Two-electron density-matrix bounds for CSS with C–S1 at 2.6 Å, (12e, 10o)

The model geometry is linear, with these bond lengths in Å: C–S1 1.55; S1–S2 1.93. From there C–S1 is set to 2.6 Å, the pieces moving rigidly. H is the Coulomb Hamiltonian of 12 electrons in the 10 natural orbitals of a ¹A₁ CASSCF/cc-pVDZ solution, with 13 inner orbitals (9 a₁, 2 b₁, 2 b₂) kept full. This finite model is defined by its integrals in double precision, and its lower bounds say nothing about the continuum.

Orbitals (C2v labels; main atomic weights):
1 (b₁), 2 (b₂): π(S1–S2); S1 3p 50%, S2 3p 49%
3 (a₁): σ(C–S1, S1–S2); S1 3p 38%, S2 3p 31%
4 (a₁): mixed σ; C 2s 71%, S2 3p 15%
5 (b₁), 6 (b₂): mixed π; C 2p 45%, S2 3p 29%
7 (b₁), 8 (b₂): π*(C–S1, S1–S2); C 2p 55%, S1 3p 24%
9 (a₁): mixed σ; C 2p 69%, S2 3p 15%
10 (a₁): σ*(C–S1, S1–S2); S1 3p 35%, C 2p 28%, S2 3p 26%

The determinant Φ with occupations |2222220000⟩ lies at −832.4708 hartree. E is H's lowest singlet eigenvalue, in millihartree (mEh) from there, and −E will be called the correlation energy. How closely does each positivity condition bound E, and what does it forbid?

Energy bounds are rounded outwards (lower ones down, upper ones up). The gaps and percentages that follow come from the printed numbers, and are rounded down where marked ≥.

⟨H⟩ is linear in the one- and two-electron density matrices (the moments), so its minimum under conditions that every state obeys is a lower bound, here certified in interval arithmetic. The minimizing moments are called the optimum. With annihilators a, occupations n = a†a and their total N, ⟨B†B⟩ ≥ 0 for any linear combination B of monomials aa (D), a†a† (Q) or a†a (G). For aaa (T1) or a†aa (T2), the three-electron terms cancel in ⟨B†B + BB†⟩ ≥ 0. The moments are spin-invariant, and obey the sum rules ⟨X(N − 12)⟩ = ⟨XS_z⟩ = 0 for X = 1 or a†a. So the 12 electrons form 21 singlet and 45 triplet pairs, and the 8 holes 10 and 18. The 755 distinct moments fill blocks of these sizes.
operators | A₁ | A₂ | B₁ | B₂
D, Q, spin 0 | 22 | 9 | 12 | 12
D, Q, spin 1 | 12 | 9 | 12 | 12
G, spin 0 | 34 | 18 | 24 | 24
G, spin 1 | 34 | 18 | 24 | 24
T1, spin 1/2 | 92 | 72 | 83 | 83
T1, spin 3/2 | 28 | 36 | 28 | 28
T2, spin 1/2 | 280 | 216 | 252 | 252
T2, spin 3/2 | 120 | 108 | 111 | 111

H couples Φ by V = 254 mEh to a function with occupations |2222111100⟩ that lies Δ = 387 above it, so those two alone reach about Δ/2 − √(V² + Δ²/4) = −126. Full CI (3,588 ¹A₁ functions) gives a state Ψ with the leading weights |2222220000⟩ 0.319, |2222111100⟩ 0.182, |2222022000⟩ 0.154, |2222200200⟩ 0.154, |2222002200⟩ 0.100, |1122221100⟩ 0.0084 and occupations 1.963, 1.963, 1.962, 1.952, 1.252, 1.252, 0.784, 0.784, 0.050, 0.036. With such a weight, Φ may lie well above the Hartree–Fock determinant, which would make relative gaps look smaller. Another singlet lies only about 27 mEh higher, so an optimum may resemble a mixture of states more than Ψ. Ψ proves E ≤ −323.09 and is numerically exact, so a lower bound's gap to that is its own slack. Among cheaper upper bounds, CISD (97 functions) gives −236, CISDT (473 functions) gives −253 and CISDTQ (1,435 functions) gives −313.9.

In the ladder, Pauli caps each spin orbital at one electron. An eigenvalue is the least value of a condition's mean square over B with coefficients of norm 1, and the last column has those below −10⁻⁵ of the next two conditions, at each optimum.
conditions | E ≥ | gap | gap over −E | seconds | eigenvalues
D | −10457 | 10133.91 | 3137% | 0.4 | Q −5.0, G −30
D+Pauli | −8653 | 8329.91 | 2578% | 0.4 | Q −1.0, G −9.9
DQ | −3045 | 2721.91 | 842% | 0.5 | G −3.0, T1 −0.50
DG | −408.1 | 85.01 | 26% | 0.6 | Q −0.20, T1 −0.19
DQG | −344.0 | 20.91 | 6.5% | 0.8 | T1 −0.020, T2 −0.034
DQG+T1 | −338.76 | 15.67 | 4.9% | 1.4 | T2 −0.025
DQG+T2 | −325.68 | 2.59 | 0.80% | 11 | T1 −0.0028
DQG+T1+T2 | −325.52 | 2.43 | 0.75% | 13 | –

D alone lets orbital 4 [mixed σ] hold 5.68 electrons, and Pauli closes 18% of the D gap.

The D+Pauli optimum violates Q, for example on orbitals 3 [σ(C–S1, S1–S2)] and 4 [mixed σ]. Take B₁ = a†₄↑a†₄↓ and B₂ = a†₃↑a†₃↓.
rounded mean of | Ψ | D+Pauli
B₁†B₁ = (1−n₄↑)(1−n₄↓) = 1 − n₄↑ − n₄↓ + n₄↑n₄↓ | 0.014 | 0.852
B₂†B₂ = (1−n₃↑)(1−n₃↓) = 1 − n₃↑ − n₃↓ + n₃↑n₃↓ | 0.005 | 0.274
B₁†B₂ = a₄↓a₄↑a†₃↑a†₃↓ = a†₃↑a†₃↓a₄↓a₄↑ | 0.006 | −1.396
In the last column the cross term's size exceeds the Cauchy–Schwarz limit √(0.852×0.274) = 0.483. For B = B₁ + B₂, ⟨B†B⟩ = 0.852 + 0.274 − 2×1.396 = −1.666, against 0.031 in Ψ. In all, Q closes 67% of the D+Pauli gap. Imposing this 2×2 block alone gives E ≥ −8453, or 3.6% of the gain from Q. All of Q on these 2 orbitals gives E ≥ −8173, or 8.6% of that gain.

The DQ optimum violates G, for example on orbitals 9 [mixed σ] and 10 [σ*(C–S1, S1–S2)]. Take B₁ = a†₉↑a₁₀↓ and B₂ = a†₁₀↑a₉↓.
rounded mean of | Ψ | DQ
B₁†B₁ = (1−n₉↑)n₁₀↓ = n₁₀↓ − n₉↑n₁₀↓ | 0.012 | −0.129
B₂†B₂ = n₉↓(1−n₁₀↑) = n₉↓ − n₉↓n₁₀↑ | 0.019 | −0.130
B₁†B₂ = a†₁₀↓a₉↑a†₁₀↑a₉↓ = −a†₁₀↑a†₁₀↓a₉↓a₉↑ | −0.006 | 0.629
The last column's −0.130 for B₂ is already impossible, and the cross term makes it worse. For B = B₁ − B₂, ⟨B†B⟩ = −0.129 − 0.130 − 2×0.629 = −1.517, against 0.043 in Ψ. In all, G closes 99.2% of the DQ gap. Imposing this 2×2 block alone gives E ≥ −3041, or 0.1% of the gain from G. All of G on these 2 orbitals gives E ≥ −3037, or 0.3% of that gain.

The DG optimum violates Q, for example on orbitals 1 [π(S1–S2)], 5 [mixed π] and 7 [π*(C–S1, S1–S2)]. Take B₁ = a†₅↑a†₇↓ and B₂ = a†₁↑a†₁↓.
rounded mean of | Ψ | DG
B₁†B₁ = (1−n₅↑)(1−n₇↓) = 1 − n₅↑ − n₇↓ + n₅↑n₇↓ | 0.036 | 0.043
B₂†B₂ = (1−n₁↑)(1−n₁↓) = 1 − n₁↑ − n₁↓ + n₁↑n₁↓ | 0.001 | −0.006
B₁†B₂ = a₇↓a₅↑a†₁↑a†₁↓ = a†₁↑a†₁↓a₇↓a₅↑ | 0.001 | 0.066
The last column's −0.006 for B₂ is already impossible, and the cross term makes it worse. For B = B₁ − B₂, ⟨B†B⟩ = 0.043 − 0.006 − 2×0.066 = −0.095, against 0.035 in Ψ. In all, Q closes 75% of the DG gap. Imposing this 2×2 block alone gives E ≥ −407.6, or 0.8% of the gain from Q. All of Q on these 3 orbitals gives E ≥ −401.6, or 10% of that gain.

The DQG optimum violates T1, for example on orbitals 3 [σ(C–S1, S1–S2)], 9 [mixed σ] and 10 [σ*(C–S1, S1–S2)]. For B = a₁₀↑a₉↑a₃↑ (braces are anticommutators), {B†, B} = n₃↑n₉↑n₁₀↑ + (1−n₃↑)(1−n₉↑)(1−n₁₀↑) = 1 − n₃↑ − n₉↑ − n₁₀↑ + n₃↑n₉↑ + n₃↑n₁₀↑ + n₉↑n₁₀↑ has the mean 0.0004 in Ψ, but −0.0015 in that optimum. In all, T1 closes 25% of the DQG gap. Imposing this inequality alone gains next to nothing. All of T1 on these 3 orbitals gains next to nothing.

The DQG optimum violates T2, for example on orbitals 3 [σ(C–S1, S1–S2)], 4 [mixed σ], 5 [mixed π], 7 [π*(C–S1, S1–S2)], 9 [mixed σ] and 10 [σ*(C–S1, S1–S2)]. Take B₁ = a†₅↓a₇↑a₄↑, B₂ = a†₃↓a₁₀↑a₄↑ and B₃ = a†₄↓a₉↑a₄↑.
rounded mean of | Ψ | DQG
{B₁†, B₁} = n₄↑(1−n₅↓)n₇↑ + (1−n₄↑)n₅↓(1−n₇↑) = n₅↓ − n₄↑n₅↓ + n₄↑n₇↑ − n₅↓n₇↑ | 0.3435 | 0.3001
{B₂†, B₂} = (1−n₃↓)n₄↑n₁₀↑ + n₃↓(1−n₄↑)(1−n₁₀↑) | 0.0149 | 0.0175
{B₃†, B₃} = n₄↑(1−n₄↓)n₉↑ + (1−n₄↑)n₄↓(1−n₉↑) | 0.0095 | 0.0054
{B₁†, B₂} = −[n₄↑ + (1−n₄↑)]a†₃↓a†₇↑a₁₀↑a₅↓ = −a†₃↓a†₇↑a₁₀↑a₅↓ | −0.0048 | −0.0211
{B₁†, B₃} = −[n₄↑ + (1−n₄↑)]a†₄↓a†₇↑a₉↑a₅↓ = −a†₄↓a†₇↑a₉↑a₅↓ | 0.0060 | 0.0259
{B₂†, B₃} = −[n₄↑ + (1−n₄↑)]a†₄↓a†₁₀↑a₉↑a₃↓ = −a†₄↓a†₁₀↑a₉↑a₃↓ | 0.0064 | 0.0104
For B = B₁ + 3B₂ − 5B₃, the last column gives ⟨B†B + BB†⟩ = 0.3001 + 9×0.0175 + 25×0.0054 − 6×0.0211 − 10×0.0259 − 30×0.0104 = −0.1050, against 0.4343 in Ψ. In all, T2 closes 88% of the DQG gap. Imposing this 3×3 block alone gains next to nothing. All of T2 on these 6 orbitals gives E ≥ −338.35, or 31% of the gain from T2.

The DQG+T1 optimum violates T2, for example on orbitals 3 [σ(C–S1, S1–S2)], 4 [mixed σ], 5 [mixed π] and 7 [π*(C–S1, S1–S2)]. Take B₁ = a†₄↓a₅↓a₃↑, B₂ = a†₃↓a₅↓a₄↑, B₃ = a†₄↓a₅↓a₄↑ and B₄ = a†₄↓a₇↓a₄↑.
rounded mean of | Ψ | DQG+T1
{B₁†, B₁} = n₃↑(1−n₄↓)n₅↓ + (1−n₃↑)n₄↓(1−n₅↓) = n₄↓ − n₃↑n₄↓ + n₃↑n₅↓ − n₄↓n₅↓ | 0.0161 | 0.0227
{B₂†, B₂} = (1−n₃↓)n₄↑n₅↓ + n₃↓(1−n₄↑)(1−n₅↓) | 0.0156 | 0.0203
{B₃†, B₃} = n₄↑(1−n₄↓)n₅↓ + (1−n₄↑)n₄↓(1−n₅↓) | 0.0104 | 0.0135
{B₄†, B₄} = n₄↑(1−n₄↓)n₇↓ + (1−n₄↑)n₄↓(1−n₇↓) | 0.0100 | 0.0112
{B₁†, B₂} = −[n₅↓ + (1−n₅↓)]a†₃↑a†₃↓a₄↓a₄↑ = −a†₃↑a†₃↓a₄↓a₄↑ | −0.0061 | −0.0089
{B₁†, B₃} = [(1−n₄↓)n₅↓ − n₄↓(1−n₅↓)]a†₃↑a₄↑ = −(n₄↓ − n₅↓)a†₃↑a₄↑ | −0.0050 | −0.0065
{B₁†, B₄} = [(1−n₄↓) + n₄↓]a†₃↑a†₅↓a₇↓a₄↑ = a†₃↑a†₅↓a₇↓a₄↑ | −0.0010 | −0.0055
{B₂†, B₃} = −[n₄↑n₅↓ − (1−n₄↑)(1−n₅↓)]a†₄↓a₃↓ = (1 − n₄↑ − n₅↓)a†₄↓a₃↓ | −0.0061 | −0.0075
{B₂†, B₄} = −[n₄↑ + (1−n₄↑)]a†₄↓a†₅↓a₇↓a₃↓ = −a†₄↓a†₅↓a₇↓a₃↓ | 0.0008 | −0.0012
{B₃†, B₄} = [n₄↑(1−n₄↓) − (1−n₄↑)n₄↓]a†₅↓a₇↓ = (n₄↑ − n₄↓)a†₅↓a₇↓ | 0.0000 | −0.0055
For B = 2B₁ + 2B₂ + 3B₃ + 3B₄, the last column gives ⟨B†B + BB†⟩ = 4×0.0227 + 4×0.0203 + 9×0.0135 + 9×0.0112 − 8×0.0089 − 12×0.0065 − 12×0.0055 − 12×0.0075 − 12×0.0012 − 18×0.0055 = −0.0243, against 0.1260 in Ψ. In all, T2 closes 84% of the DQG+T1 gap. Imposing this 4×4 block alone gains next to nothing. All of T2 on these 4 orbitals gives E ≥ −337.60, or 8.8% of the gain from T2.

The optima's moments, here and above, are uncertified. In this selection, n with no arrow counts both spins, and S is an orbital's spin.
rounded mean of | Ψ | DQG+T1+T2 | DQG+T1 | DQG | DQ
n₁, n₂ | 1.963 | 1.962 | 1.955 | 1.956 | 1.724
n₃ | 1.962 | 1.960 | 1.953 | 1.945 | 1.070
n₄ | 1.952 | 1.947 | 1.931 | 1.923 | 1.021
n₅, n₆ | 1.252 | 1.280 | 1.307 | 1.336 | 1.121
n₇, n₈ | 0.784 | 0.753 | 0.670 | 0.693 | 1.108
n₉ | 0.050 | 0.064 | 0.179 | 0.110 | 1.000
n₁₀ | 0.036 | 0.041 | 0.072 | 0.053 | 1.002
a†₇↑a†₇↓a₅↓a₅↑ | −0.364 | −0.363 | −0.350 | −0.358 | −0.725
a†₉↑a†₉↓a₄↓a₄↑ | −0.093 | −0.096 | −0.103 | −0.118 | 0.611
a†₉↑a†₉↓a₃↓a₃↑ | −0.048 | −0.048 | −0.045 | −0.059 | −0.635
S₅·S₆ | −0.106 | −0.110 | −0.112 | −0.126 | 0.000
S₇·S₈ | −0.105 | −0.109 | −0.113 | −0.124 | 0.000

So −325.52 ≤ E ≤ −323.09. CISD provably holds at least 236/344.0 ≥ 68.6% of the correlation energy by DQG, and 236/325.52 ≥ 72.4% by DQG+T1+T2.